Is there a gap in a weighted Fredkin chain?

Each site of an infinite chain has the states |u⟩, |d⟩, and H = Σhᵢ, where hᵢ acts on 3 consecutive sites as P₁ + P₂, with orthogonal projectors on
P₁: |udu⟩ − 4|uud⟩
P₂: |dud⟩ − 4|udd⟩
Bound Δ, the infimum of the positive spectrum over all finite defects and domain walls between zero-energy states.

All bounds are rounded outwards (lower ones down, upper ones up). The percentage width comes from the printed bounds.

The moves conserve the count N(d). Up to period 3, the repeating patterns on which no term acts are u and d.

Upper bounds. H maps a finite defect in such patterns only to other shapes and positions of it, and any positive level among these is at least Δ (z is the Bloch phase per step, tried at ±1). A search of hundreds of defects for low levels gave this example:
- …uuu d uuu… only hops, in steps of 1. On it 17H = 17 − 4z − 4z⁻¹. At z = 1 this is 9/17.

On 4 sites, h₁+h₂ splits the strings on which it acts into connected classes:
uuud uudu uduu (and 1 more with this spectrum): [[16,−4,0], [−4,17,−4], [0,−4,1]]/17, eigenvalues 0, 13/17, 21/17
uudd udud: [[32,−8], [−8,2]]/17, eigenvalues 0, 2
uddu duud dudu: [[16,0,−4], [0,16,−4], [−4,−4,2]]/17, eigenvalues 0, 16/17, 18/17

On 5 sites, h₁+h₂+h₃ has these classes:
uuuud uuudu uuduu uduuu (and 1 more with this spectrum): [[16,−4,0,0], [−4,17,−4,0], [0,−4,17,−4], [0,0,−4,1]]/17, characteristic polynomial x(x − 1)(289x² − 578x + 257), eigenvalues 0, (17 − 4√2)/17, 1, (17 + 4√2)/17
uuudd uudud uuddu uduud ududu (and 1 more with this spectrum): [[32,−8,0,0,0], [−8,18,0,−4,0], [0,0,32,0,−8], [0,−4,0,17,−4], [0,0,−8,−4,3]]/17, eigenvalues 0, 0.715, 1.17, 2.01, 2.11
udduu duuud duudu duduu (and 1 more with this spectrum): [[16,0,0,−4], [0,16,−4,0], [0,−4,17,−4], [−4,0,−4,2]]/17, characteristic polynomial x(x − 1)(17x² − 34x + 16), eigenvalues 0, (17 − √17)/17, 1, (17 + √17)/17

A short certificate, checked exactly, is M = 0.5{h₁,h₂} + 0.5{h₂,h₃} + {h₁,h₃} + ΣᵢΣ_P aᵢ(P) Pᵢ ≥ 0, where h = ΣP:
projector | a₁, a₂, a₃ | 1 − Σa
P₁ | 0.3, 0.1, 0.27 | 0.33
P₂ | 0.25, 0.1, 0.32 | 0.33
The anticommutators have total weight 1 at each distance up to 2, as in H², and farther terms commute and have products ≥ 0. So the translates of M add up to at most H² − 0.33H, and Δ ≥ 0.33.

Lower bounds. Let εₘ be the least nonzero level of m consecutive terms with open ends. Terms more than 2 apart commute, so their products are ≥ 0, and ‖h‖ ≤ 1. Squaring the block and adding its translates, as Knabe did, then gives Δ ≥ (mεₘ − 2²)/(m − 2). Gosset and Mozgunov's weights j(m + 1 − j) on the terms give (275/252)(ε₉ − 123/275) at m = 9. More flexibly, a semidefinite program makes Σᵢⱼhᵢhⱼ/(m − |i − j|) − γΣhᵢ/m + Y⊗1 − 1⊗Y ≥ 0 on the block, where Y acts on the excited states of m − 1 terms, within each class of strings that they connect. Over all translates Y cancels and only distant products are missing, so H² ≥ γH and Δ ≥ γ.
m | largest matrix | εₘ ≥ | in the class of | Knabe | Gosset–Mozgunov | unknowns in Y | γ | seconds
3 | 5 | 0.6672 | uuuud | none | none | 10 | 0.383 | 0.04
4 | 9 | 0.6192 | uuuuud | none | none | 44 | 0.468 | 0.06
5 | 14 | 0.5924 | uuuuuud | none | none | 168 | 0.474 | 0.1
6 | 28 | 0.5760 | uuuuuuud | none | none | 636 | 0.478 | 0.3
7 | 48 | 0.5629 | uuuuudddd | none | none | 2322 | 0.478 | 3
8 | 90 | 0.5488 | uuuuuudddd | 0.0650 | 0.0177 | 8564 | 0.478 | 104
9 | 165 | 0.5371 | uuuuuuddddd | 0.119 | 0.0980 | – | not run | 0.2

What mattered at m = 6. Each version of that inequality is limited by a worst block state (uncertified), whose products at distance 0, 1, … add up to about the best γ, in units of its energy. With Y = 0 it has 13, 13, 24, 24, 13, 13% of its energy on successive terms (averaged over degenerate states), whereas Y forces equal shares.
version | % of its energy in the leading parts of h | products by distance | γ
Y = 0 | P₁: 50, P₂: 50 | 1.000, −0.091, −0.513, 0.002, 0.002, ≈0 | 0.400
no products beyond distance 2 | P₁: 50, P₂: 50 | 1.000, −0.038, −0.499 | 0.462
full | P₁: 50, P₂: 50 | 1.000, −0.032, −0.496, 0.004, 0.002, ≈0 | 0.478

So 0.478 ≤ Δ ≤ 9/17, a width of 9.7% of the upper bound.